Four strictly correlated electrons in a row of two Gaussian dots

On a continuous line, the density ρ is a sum of normalized peaks, with weights 1.25 for exp(−x²) and 2.75 for exp(−(x − 4)²). Pairs at distance d repel with w = 1/d. V is the least mean repulsion of any plan, a joint distribution of the four positions with density ρ.

Bounds on the repulsion are rounded outwards (lower ones down, upper ones up), but the terms of a sum to the nearest. Gaps come from the printed numbers.

Let N(x) be the mean number to the left of x. For falling, convex w, Seidl's plan is optimal (Colombo, De Pascale and Di Marino): draw t uniformly from (0, 1), and put the electrons where N(x) = t, t + 1, t + 2 and t + 3. It keeps the count in every interval as steady as whole numbers allow. Here the electrons' territories meet at x = 0.60, 3.57 and 4.25.

To bound its energy, cut t into K equal slices. Since w is convex, a pair's mean repulsion in a slice is at least w at its mean distance (Jensen), and at most the chord of w there, drawn across all distances that the positions' ranges allow (w at the least, if they are unbounded). For K = 5, with the chords from unrounded positions:
t | ranges of the positions | mean positions | repulsion ≥ | ≤
0 to 0.2 | −∞ to −0.70, 0.60 to 1.24, 3.57 to 3.72, 4.25 to 4.39 | −1.08, 0.86, 3.65, 4.32 | 0.515 + 0.211 + 0.185 + 0.358 + 0.289 + 1.493 ≥ 3.05 | 3.43
0.2 to 0.4 | −0.70 to −0.33, 1.24 to 2.87, 3.72 to 3.85, 4.39 to 4.55 | −0.51, 2.31, 3.79, 4.47 | 0.355 + 0.233 + 0.201 + 0.676 + 0.463 + 1.471 ≥ 3.39 | 3.82
0.4 to 0.6 | −0.33 to −0.04, 2.87 to 3.19, 3.85 to 3.98, 4.55 to 4.75 | −0.180, 3.048, 3.919, 4.644 | 0.310 + 0.244 + 0.207 + 1.148 + 0.627 + 1.379 ≥ 3.91 | 4.09
0.6 to 0.8 | −0.04 to 0.25, 3.19 to 3.40, 3.98 to 4.11, 4.75 to 5.03 | 0.107, 3.305, 4.048, 4.876 | 0.313 + 0.254 + 0.210 + 1.346 + 0.637 + 1.208 ≥ 3.96 | 4.14
0.8 to 1 | 0.25 to 0.60, 3.40 to 3.57, 4.11 to 4.25, 5.03 to ∞ | 0.42, 3.49, 4.18, 5.34 | 0.326 + 0.266 + 0.203 + 1.449 + 0.541 + 0.862 ≥ 3.64 | 4.31

Averaging over the slices, with the last upper bound standing for V in gap/V:
K | V ≥ | V ≤ | gap/V | time
1 | 3.25 | no bound | – | 0.01 s
2 | 3.49 | 5.88 | 66% | 0.01 s
5 | 3.590 | 3.958 | 10% | 0.02 s
20 | 3.622 | 3.653 | 0.86% | 0.1 s
100 | 3.62473 | 3.62713 | 0.066% | 0.4 s
500 | 3.624908 | 3.625166 | 0.0071% | 2 s

The dual certificate is the Kantorovich potential u, whose slope at x is the leftward force from the other electrons when one is at x. With u(−∞) = 0, uncertified and from unrounded positions:
x | ρ | N(x) | the others | u′ | u
−1.5 | 0.074 | 0.021 | 0.6, 3.6, 4.3 | 0.29 | 0.85
−1 | 0.26 | 0.098 | 0.8, 3.6, 4.3 | 0.38 | 1.02
−0.5 | 0.55 | 0.300 | 2.5, 3.8, 4.5 | 0.20 | 1.18
0 | 0.71 | 0.625 | 3.2, 4.0, 4.8 | 0.20 | 1.28
0.5 | 0.55 | 0.950 | 3.5, 4.2, 5.5 | 0.22 | 1.39
1 | 0.26 | 1.152 | −0.8, 3.7, 4.4 | −0.07 | 1.38
1.5 | 0.077 | 1.229 | −0.6, 3.7, 4.4 | 0.10 | 1.38
2 | 0.041 | 1.254 | −0.6, 3.8, 4.4 | 0.34 | 1.49
2.5 | 0.16 | 1.296 | −0.5, 3.8, 4.5 | 0.75 | 1.76
3 | 0.57 | 1.466 | −0.2, 3.9, 4.6 | 1.53 | 2.31
3.5 | 1.2 | 1.909 | 0.4, 4.2, 5.3 | 2.33 | 3.31
4 | 1.6 | 2.625 | 0.0, 3.2, 4.8 | −0.06 | 4.05
4.5 | 1.2 | 3.341 | −0.4, 2.7, 3.8 | −2.48 | 3.21
5 | 0.57 | 3.784 | 0.2, 3.4, 4.1 | −1.67 | 2.14
5.5 | 0.16 | 3.953 | 0.5, 3.5, 4.2 | −0.90 | 1.51

Moving the peaks, with their shapes fixed (K = 200):
centres | V ≥ | V ≤
0, 2 | 4.7334 | 4.7345
0, 3 | 3.95883 | 3.95974
0, 6 | 3.3249 | 3.3260
0, 8 | 3.1829 | 3.1841